Band minimum with Raman-type spin–orbit coupling, in a square lattice with plane group p4mm

A spin-½ particle in the infinite plane has H = p² + p₁σy + 0.3 σz + V, where p₁ and p₂ are the components of −i∇ along ∇x and across it (on the side of ∇y), and

V = 0.6 C₁ − 0.6 C₂
C₁ = cos x + cos y
C₂ = cos 2x cos 2y

Lengths are in units of a/2π and energies of (2πħ/a)²/2m, for a square of side a. Reciprocal vectors G = (h, j) have integer entries, and |G|² = h² + j². Bound its least energy E₁ over all Bloch vectors.

Bounds are rounded outwards (lower ones down, upper ones up), and squared distances are rounded up. Percentages come from the printed numbers.

Term by term, V ≥ v = −(0.6×2 + 0.6×1) = −1.8. First bound E₀, the least energy of p² + V, whose eigenfunction is positive and so fully symmetric.

function | t = p² | mean square
f₁ = 1 | 0 | 1
f₂ = cos x + cos y | 1 | 1
f₃ = cos x cos y | 2 | 1/4
f₄ = cos 2x + cos 2y | 4 | 1
f₅ = cos 2x cos y + cos x cos 2y | 5 | 1/2
f₆ = cos 2x cos 2y | 8 | 1/4
f₇ = cos 3x cos 2y + cos 2x cos 3y | 13 | 1/2

C₁f₁ = f₂
C₂f₁ = f₆
Vf₁ = 0.6 f₂ − 0.6 f₆
C₁f₂ = f₁ + 2 f₃ + (1/2) f₄
C₂f₂ = (1/2) f₅ + (1/2) f₇
Vf₂ = 0.6 f₁ + 1.2 f₃ + 0.3 f₄ − 0.3 f₅ − 0.3 f₇

Orthogonal to f₁ and f₂, p² + V ≥ t + v ≥ 2 − 1.8 = 0.2. So E = −0.445 is a lower bound if the Schur complement of p² + V − E on f₁ and f₂ is nonnegative. Each other function lowers that by at most the product of its couplings over t + v − E, which leaves [[a, b], [b, c]], with
a = 0.445 − 0.09/6.645 ≥ 0.4314
c = 1.445 − 0.36/0.645 − 0.09/2.645 − 0.045/3.645 − 0.045/11.645 ≥ 0.8366
b = 0.6
As a > 0 and ac ≥ b², E₀ ≥ −0.445. From above, f₁ + u f₂ has energy (1.2 u + u²)/(1 + u²), and u = −0.47 gives E₀ ≤ −0.281. More functions give −0.3344 ≤ E₀ ≤ −0.3343.

Without V the least energy is min [p² − √(p² + 0.09)] = −0.34, so E₁ ≥ −2.140. Multiplying the minimizing spinor plane wave by that eigenfunction gives E₁ ≤ E₀ − 0.34 ≤ −0.674. Completing squares, H = (p₁ + 0.5σy)² + p₂² − 0.25 + 0.3σz + V. A gauge field, even a matrix one, can't bring the kinetic energy below that of the spinor's modulus, so this diamagnetic inequality gives E₁ ≥ E₀ − 0.25 − 0.3 ≥ −0.885. Or give a share s of p² to the spin terms and the rest to V, and add the two parts' least energies. These rows include the best of s = 0.1, 0.2, …, 0.9:

s | spin part ≥ | lattice part ≥ | E₁ ≥
0.3 | −0.861 | −0.444 | −1.305
0.5 | −0.545 | −0.561 | −1.106
0.7 | −0.421 | −0.749 | −1.170

V's symmetries that keep the two axes, with the spin turned to match and time reversed for each reflection, leave 1/4 of the zone, a quadrilateral with corners Γ = (0, 0), X = (1/2, 0), X′ = (0, 1/2) and M = (1/2, 1/2). Keep 138 spinor waves, and use H ≥ p² − |p| − 2.1 on the rest, with |p| ≥ |G| − max |k|, in a Schur complement at energy 0.5, to get a lower matrix. Cut the domain into cells, and let μ be the lower matrix's least eigenvalue at k, which is at most the lowest band there. For any point c, μ − |k − c|² is concave in k, so its least value at the corners bounds the whole cell. With rounded entries, eight triangles give E₁ ≥ −0.785:

corners | μ there | c | squared distance to c | least difference
Γ, X′, (1/4, 1/4) | −0.744, −0.679, −0.731 | (0.04, 0.19) | 0.038, 0.098, 0.048 | −0.782
Γ, (1/4, 0), (1/4, 1/4) | −0.744, −0.760, −0.731 | (0.16, 0.07) | 0.031, 0.013, 0.041 | −0.775
(1/4, 0), (3/8, 1/8), (1/4, 1/4) | −0.760, −0.762, −0.731 | (0.32, 0.07) | 0.010, 0.007, 0.038 | −0.770
(1/4, 0), X, (3/8, 1/8) | −0.760, −0.775, −0.762 | (0.4, 0) | 0.023, 0.010, 0.017 | −0.785
(1/4, 1/4), X′, M | −0.731, −0.679, −0.709 | (0.28, 0.43) | 0.034, 0.084, 0.054 | −0.765
(1/4, 1/4), (3/8, 1/8), (1/2, 1/4) | −0.731, −0.762, −0.745 | (0.4, 0.15) | 0.033, 0.002, 0.020 | −0.765
(1/4, 1/4), (1/2, 1/4), M | −0.731, −0.745, −0.709 | (0.4, 0.3) | 0.025, 0.013, 0.050 | −0.759
(3/8, 1/8), X, (1/2, 1/4) | −0.762, −0.775, −0.745 | (0.49, 0.06) | 0.018, 0.004, 0.037 | −0.782

Ritz's value at X gives E₁ ≤ −0.774113. The slack is the distance to the best upper bound, as a share of E₀ − E₁ ≈ 0.440. Now bisect the worst cell repeatedly, each half keeping its parent's bound if that is better. Here the corner values and distances aren't rounded.

method | E₁ ≥ | slack | time
diamagnetic | −0.885 | 25% | –
sharing, s = 0.5 | −1.106 | 75% | –
two triangles | −0.857 | 19% | 28 ms
eight triangles | −0.7834 | 2.1% | 0.2 s
30 triangles | −0.774137 | 0.0055% | 0.6 s

So −0.774137 ≤ E₁ ≤ −0.774113. At Γ the band is at least −0.744, so the minimum isn't there. The spin terms gain between 1.29 and 1.30 times what they do without V. At other couplings:

spin–orbit terms times | E₀ − E₁ | without V | a near-best k
0.5 | [0.320, 0.321] | 0.300 | (0, 0)
1 | [0.439, 0.440] | 0.340 | (0.50, 0)
1.5 | [0.666, 0.667] | 0.603 | (0.50, 0)